Which solvable potential comes closest to a cored Dehnen halo?

In the continuum in three dimensions, H = −½∇² + V(r) (ħ = 1, unit mass), with V(r) = −15(1 + 2r)/(1 + r)². With n radial nodes, bound the levels (n = 0, ℓ = 3), (n = 1, ℓ = 2), (n = 0, ℓ = 4) and (n = 2, ℓ = 3) by pointwise comparison with solvable potentials. Errors, in brackets, are relative to the binding energy.

Bounds are rounded outwards (lower ones down, upper ones up). Errors and the gap come from the printed numbers.

Let U be V plus the centrifugal term. If U − W ≥ c everywhere, min–max puts each level above c plus W's level, and U − W ≤ c puts it below. Each c is proved in interval arithmetic, for rounded parameters. Only some of the forms tried are listed. On each side the last is the best, leaving aside any that barely improves on a simpler one. Errors are measured from the middle of the node count's interval.

For n = 0, ℓ = 3, U = −15(1 + 2r)/(1 + r)² + 6/r², and a validated node count gives −6.1131 < E < −6.1130.
- The Coulomb form, W = ½[s(s − 1)/r² − b/r], has the level ½[−b²/(2n + 2s)²]. With s = 4 and b = 16.8: W = 6/r² − 8.4/r and U − W ≥ −4.141, tightest at r ≈ 1.9. Adding ½[−(16.8/8)²] ≈ −2.205 gives E ≥ −6.35 (3.9%).
- The Pöschl–Teller form, W = ½[α²s(s − 1)/sinh²(αr) − α²b(b + 1) sech²(αr)], has the level ½[−α²(b − s − 2n)²] if b > s + 2n. With α = 0.42, s = 3.55 and b = 7.78: W = 0.7984305/sinh²(0.42r) − 6.02480088 sech²(0.42r) and U − W ≥ −4.5532, tightest at r ≈ 1.4 and 2.6. Adding ½[−(0.42·4.23)²] ≈ −1.5782 gives E ≥ −6.132 (0.31%).
- From below, the search found no gain from moving s away from 4 in the Coulomb form.
- Pöschl–Teller, with α = 0.27, s = 4 and b = 16.8: W = 0.4374/sinh²(0.27r) − 10.900008 sech²(0.27r) and U − W ≤ 0.056, tightest at r ≈ 2.0. Adding ½[−(0.27·12.8)²] ≈ −5.972 gives E ≤ −5.91 (3.3%).
- Kratzer, with s = 6.96 and b = 48.1: W = 20.7408/r² − 24.05/r and U − W ≤ 0.014, tightest at r ≈ 1.9 and ∞. Adding ½[−(48.1/13.92)²] ≈ −5.970 gives E ≤ −5.95 (2.7%).
- The trigonometric Rosen–Morse form, W = ½[s(s − 1)α²/sin²(αr) − bα cot(αr)], has the level ½[−b²/(2n + 2s)² + α²(n + s)²] inside a wall at π/α. With α = 0.3, s = 5.16 and b = 23.9: W = 0.965952/sin²(0.3r) − 3.585 cot(0.3r) and U − W ≤ −4.6163, tightest at r ≈ 1.4 and 2.6. Adding ½[1.548² − (23.9/10.32)²] ≈ −1.4835 gives E ≤ −6.099 (0.23%).
The gap is 0.54%. This is how far the two best curves lie from U:
r | 1.1 | 1.5 | 2.1 | 2.7 | 3.5
probability inside r | 3% | 15% | 53% | 84% | 98%
Pöschl–Teller, below | 0.0439 | 0.0030 | 0.0099 | 0.0011 | 0.0782
trigonometric Rosen–Morse, above | 0.0422 | 0.0011 | 0.0058 | 0.0016 | 0.0472

For n = 1, ℓ = 2, U = −15(1 + 2r)/(1 + r)² + 3/r², and a validated node count gives −5.6396 < E < −5.6395.
- Coulomb, with s = 3 and b = 16.9: W = 3/r² − 8.45/r and U − W ≥ −4.114, tightest at r ≈ 1.9. Adding ½[−(16.9/8)²] ≈ −2.231 gives E ≥ −6.35 (13%).
- Pöschl–Teller, with α = 0.43, s = 2.65 and b = 8.13: W = 0.404237625/sinh²(0.43r) − 6.862276905 sech²(0.43r) and U − W ≥ −4.5754, tightest at r ≈ 0.95 and 3.0. Adding ½[−(0.43·3.48)²] ≈ −1.11961 gives E ≥ −5.696 (1.0%).
- Pöschl–Teller, with α = 0.24, s = 3 and b = 18.4: W = 0.1728/sinh²(0.24r) − 10.280448 sech²(0.24r) and U − W ≤ 0.033, tightest at r ≈ 2.4 and ∞. Adding ½[−(0.24·13.4)²] ≈ −5.171 gives E ≤ −5.13 (9.0%).
- Kratzer, with s = 6.45 and b = 47.9: W = 17.57625/r² − 23.95/r and U − W ≤ 0.008, tightest at r ≈ 1.9 and ∞. Adding ½[−(47.9/14.9)²] ≈ −5.167 gives E ≤ −5.15 (8.7%).
- Trigonometric Rosen–Morse, with α = 0.33, s = 4.14 and b = 20.7: W = 0.70782822/sin²(0.33r) − 3.4155 cot(0.33r) and U − W ≤ −4.9999, tightest at r ≈ 3.1. Adding ½[1.6962² − (20.7/10.28)²] ≈ −0.5888 gives E ≤ −5.588 (0.91%).

For n = 0, ℓ = 4, U = −15(1 + 2r)/(1 + r)² + 10/r², and a validated node count gives −5.19361 < E < −5.19360.
- Coulomb, with s = 5 and b = 21: W = 10/r² − 10.5/r and U − W ≥ −3.152, tightest at r ≈ 2.4. Adding ½[−(21/10)²] ≈ −2.205 gives E ≥ −5.36 (3.2%).
- Pöschl–Teller, with α = 0.36, s = 4.38 and b = 8.77: W = 0.95932512/sinh²(0.36r) − 5.55225192 sech²(0.36r) and U − W ≥ −3.9584, tightest at r ≈ 1.8 and 3.0. Adding ½[−(0.36·4.39)²] ≈ −1.2488 gives E ≥ −5.208 (0.28%).
- Pöschl–Teller, with α = 0.23, s = 5 and b = 18.8: W = 0.529/sinh²(0.23r) − 9.845748 sech²(0.23r) and U − W ≤ 0.013, tightest at r ≈ 2.5 and ∞. Adding ½[−(0.23·13.8)²] ≈ −5.037 gives E ≤ −5.02 (3.3%).
- Kratzer, with s = 7.94 and b = 50.8: W = 27.5518/r² − 25.4/r and U − W ≤ 0.0121, tightest at r ≈ 2.3. Adding ½[−(50.8/15.88)²] ≈ −5.1168 gives E ≤ −5.104 (1.7%).
- Trigonometric Rosen–Morse, with α = 0.22, s = 6.31 and b = 29.3: W = 0.81084762/sin²(0.22r) − 3.223 cot(0.22r) and U − W ≤ −3.45533, tightest at r ≈ 1.8 and 3.1. Adding ½[1.3882² − (29.3/12.62)²] ≈ −1.73162 gives E ≤ −5.1869 (0.13%).

For n = 2, ℓ = 3, U = −15(1 + 2r)/(1 + r)² + 6/r², and a validated node count gives −3.9658 < E < −3.9657.
- Coulomb, with s = 4 and b = 24.7: W = 6/r² − 12.35/r and U − W ≥ −2.448, tightest at r ≈ 2.9. Adding ½[−(24.7/12)²] ≈ −2.118 gives E ≥ −4.57 (15%).
- Pöschl–Teller, with α = 0.3, s = 3.27 and b = 11.4: W = 0.3340305/sinh²(0.3r) − 6.3612 sech²(0.3r) and U − W ≥ −3.2698, tightest at r ≈ 1.4 and 4.8. Adding ½[−(0.3·4.13)²] ≈ −0.7676 gives E ≥ −4.038 (1.8%).
- Pöschl–Teller, with α = 0.16, s = 4 and b = 24.3: W = 0.1536/sinh²(0.16r) − 7.869312 sech²(0.16r) and U − W ≤ 0.006, tightest at r ≈ 4.0 and ∞. Adding ½[−(0.16·16.3)²] ≈ −3.401 gives E ≤ −3.39 (15%).
- Kratzer, with s = 7.67 and b = 52.4: W = 25.57945/r² − 26.2/r and U − W ≤ 0.006, tightest at r ≈ 2.7 and ∞. Adding ½[−(52.4/19.34)²] ≈ −3.670 gives E ≤ −3.66 (7.7%).
- Trigonometric Rosen–Morse, with α = 0.18, s = 5.55 and b = 30.2: W = 0.4090905/sin²(0.18r) − 2.718 cot(0.18r) and U − W ≤ −2.8524, tightest at r ≈ 4.8. Adding ½[1.359² − (30.2/15.1)²] ≈ −1.07656 gives E ≤ −3.928 (0.95%).

By these comparisons, the step from (n = 0, ℓ = 3) up to (n = 1, ℓ = 2) is between 0.40 and 0.55, which proves their order.